Whole electrons as constraints: HOSi⁻ as the Si–O bond stretches, (6e, 6o)

The model geometry is Cs, with these bond lengths in Å: Si–O 1.77; O–H 0.96. Angle: H–O–Si 104°. From there Si–O is set to r = 1.77, 3.5, 4.4 and 5.7 Å, the pieces moving rigidly. At each point H is the Coulomb Hamiltonian of 6 electrons in the 6 active orbitals of a ¹A′ CASSCF/cc-pVDZ solution, with 9 inner orbitals (7 a′, 2 a″) kept full. This finite model is defined by its integrals in double precision, and its lower bounds say nothing about the continuum.

The active orbitals are rotated to diagonalize their Löwdin population on one side of the bond, A (O and H), assigned to A if that exceeds ½, and made natural within each side. At 5.7 Å, A has orbitals 1, 2 and 3 of these (Cs labels):
1 (a′): σ(O–H); O 2p 65%, H 1s 30%
2 (a′): O 2p
3 (a′): σ*(O–H); H 1s 60%, O 2p 23%
4 (a′): Si 3p
5 (a′): Si 3p
6 (a″): Si 3pπ

E(r) is H's lowest singlet eigenvalue, in millihartree (mEh) from −364.351 hartree, and the stretching energy is E(5.7 Å) − E(1.77 Å). Do the density-matrix lower bounds share out fractions of an electron, and what does it buy to forbid that?

Energy bounds are rounded outwards (lower ones down, upper ones up). The gaps and percentages that follow come from the printed numbers, and are rounded up where marked ≤.

⟨H⟩ is linear in the one- and two-electron density matrices (the moments), so its minimum under conditions that every state obeys is a lower bound, here certified in interval arithmetic. The minimizing moments are called the optimum. With annihilators a, occupations n = a†a and their total N, ⟨B†B⟩ ≥ 0 for any linear combination B of monomials aa (D), a†a† (Q) or a†a (G). For aaa (T1) or a†aa (T2), the three-electron terms cancel in ⟨B†B + BB†⟩ ≥ 0. The moments are spin-invariant, and obey the sum rules ⟨X(N − 6)⟩ = ⟨XS_z⟩ = 0 for X = 1 or a†a.

A count K, meaning a sum of occupations with integer coefficients, has integer eigenvalues, so ⟨(K − j)(K − j − 1)⟩ ≥ 0 for every whole j. This cut is linear in the moments. It says that if ⟨K⟩ has the fractional part f, then K's variance is at least f(1 − f), where G only asks for 0.

Full CI gives a numerically exact trial state Ψ, and a stretching energy of 126.735 mEh. Each lower bound below is followed by its gap to the trial energy, as a share of that. N_A counts the active electrons on A, and is listed by its mean and variance (rounded and uncertified). A ! marks a variance that no state could have.
r | E ≤ | N_A in Ψ | E ≥ by DQG | its N_A | E ≥ by DQG+T1+T2 | its N_A
1.77 Å | 0.219 | 3.216, 0.408 | −1.84 (1.6%) | 3.215, 0.400 | 0.097 (0.096%) | 3.216, 0.408
3.5 Å | 109.419 | 3.266, 0.206 | 103.04 (5.0%) | 3.291, 0.180 ! | 109.302 (0.092%) | 3.266, 0.206
4.4 Å | 124.971 | 3.028, 0.028 | 121.29 (2.9%) | 3.063, 0.038 ! | 124.941 (0.024%) | 3.028, 0.028
5.7 Å | 126.954 | 3.000, 0.000 | 124.38 (2.0%) | 3.059, 0.011 ! | 126.952 (≤ 0.0016%) | 3.000, 0.000
So at 5.7 Å, DQG shares the charge between the sides as no state or mixture of states could.

At 5.7 Å, Ψ has the leading weights |210210⟩ 0.377, |210012⟩ 0.366, |210102⟩ 0.124, |210120⟩ 0.120 (digits are occupations), and the mean occupations 1.98, 1.00, 0.02, 1.01, 1.00, 0.99. The DQG optimum has 1.97, 1.05, 0.03, 1.11, 0.89, 0.94. Another singlet lies within 1 mEh of Ψ, so a difference in occupations need not be an error. A search over coefficients 0 and ±1 now adds, at first one at a time, cuts that are violated by over 0.001 (n with no arrow counts both spins). Each line describes the optimum under the cuts above it, only the first few are shown, and a sum marked ≈ was taken before rounding. From DQG, each line's cut is the best of up to six tried, except an opening one for N_A.

From DQG, where E ≥ 124.38:
K = N_A = n₁ + n₂ + n₃ has the mean 1.972 + 1.054 + 0.032 ≈ 3.059 and, from its terms' variances and covariances, the variance 0.054 + 0.052 + 0.062 + 2(−0.007 − 0.050 − 0.021) ≈ 0.011, below 0.059×0.941 = 0.056 (in Ψ, 3.000 and 0.000). Imposing ⟨(K − 3)(K − 4)⟩ ≥ 0 gives E ≥ 125.569, with 46% of the gap closed.
K = n₁ + n₂ + n₃ − n₄↓ − n₅ − n₆ has the mean 0.513 and the variance 0.214, below 0.513×0.487 = 0.250 (in Ψ, 0.506 and 0.251). Imposing ⟨K(K − 1)⟩ ≥ 0 gives E ≥ 125.577, with 47% of the gap closed so far.

At 3.5 Å, the orbitals are 1 [σ(O–H), a′], 2 [O 2p, a′], 3 [σ*(O–H), a′], 4 [Si 3p, a′], 5 [Si 3pπ, a″] and 6 [Si 3p, a′], with the first 3 on A. Ψ has the leading weights |210201⟩ 0.362, |210021⟩ 0.342, |220200⟩ 0.134, |220020⟩ 0.130, and the mean occupations 1.97, 1.27, 0.03, 1.02, 0.98, 0.73. The DQG optimum has 1.96, 1.29, 0.04, 1.04, 0.97, 0.70. Another singlet lies within 1 mEh of Ψ, so a difference in occupations need not be an error.

From DQG, where E ≥ 103.04:
K = N_A = n₁ + n₂ + n₃ has the mean 1.964 + 1.290 + 0.037 ≈ 3.291 and, from its terms' variances and covariances, the variance 0.065 + 0.212 + 0.065 + 2(−0.003 − 0.062 − 0.016) ≈ 0.180, below 0.291×0.709 = 0.206 (in Ψ, 3.266 and 0.206). Imposing ⟨(K − 3)(K − 4)⟩ ≥ 0 gives E ≥ 104.27, with 19% of the gap closed.
K = n₂↑ + n₆↑ − n₅↓ has the mean 0.518 and the variance 0.227, below 0.518×0.482 = 0.250 (in Ψ, 0.509 and 0.262). Imposing ⟨K(K − 1)⟩ ≥ 0 gains next to nothing.
K = n₁ + n₂↓ + n₃ has the mean 2.6327 and the variance 0.2255, below 0.6327×0.3673 = 0.2324 (in Ψ, 2.6332 and 0.2328). Imposing ⟨(K − 2)(K − 3)⟩ ≥ 0 gives E ≥ 105.94, with 45% of the gap closed so far.

The lower bounds after up to 45 such cuts each (at most 12 a round), with the share of each gap that the cut for N_A alone closes, and that all of them close (– if the search found none violated by over 0.001 at the start, or there was no gap):
r | DQG and cuts | N_A alone | all cuts | DQG+T1+T2 and cuts | N_A alone | all cuts
1.77 Å | −1.82 (1.6%) | – | 1.0% | 0.097 (0.096%) | – | –
3.5 Å | 105.96 (2.7%) | 19% (E ≥ 104.27) | 46% | 109.302 (0.092%) | – | –
4.4 Å | 122.59 (1.9%) | 28% (E ≥ 122.32) | 35% | 124.941 (0.024%) | – | –
5.7 Å | 125.970 (0.78%) | 46% (E ≥ 125.569) | 62% | 126.952 (≤ 0.0016%) | – | –

At 5.7 Å, DQG with cuts (2.7 s, the whole search included) is still looser than DQG+T1+T2 without (0.7 s). In this orbital space the stretching energy is at least 124.38 − 0.219 = 124.161 mEh by DQG, and at least 126.952 − 0.219 = 126.733 by DQG+T1+T2.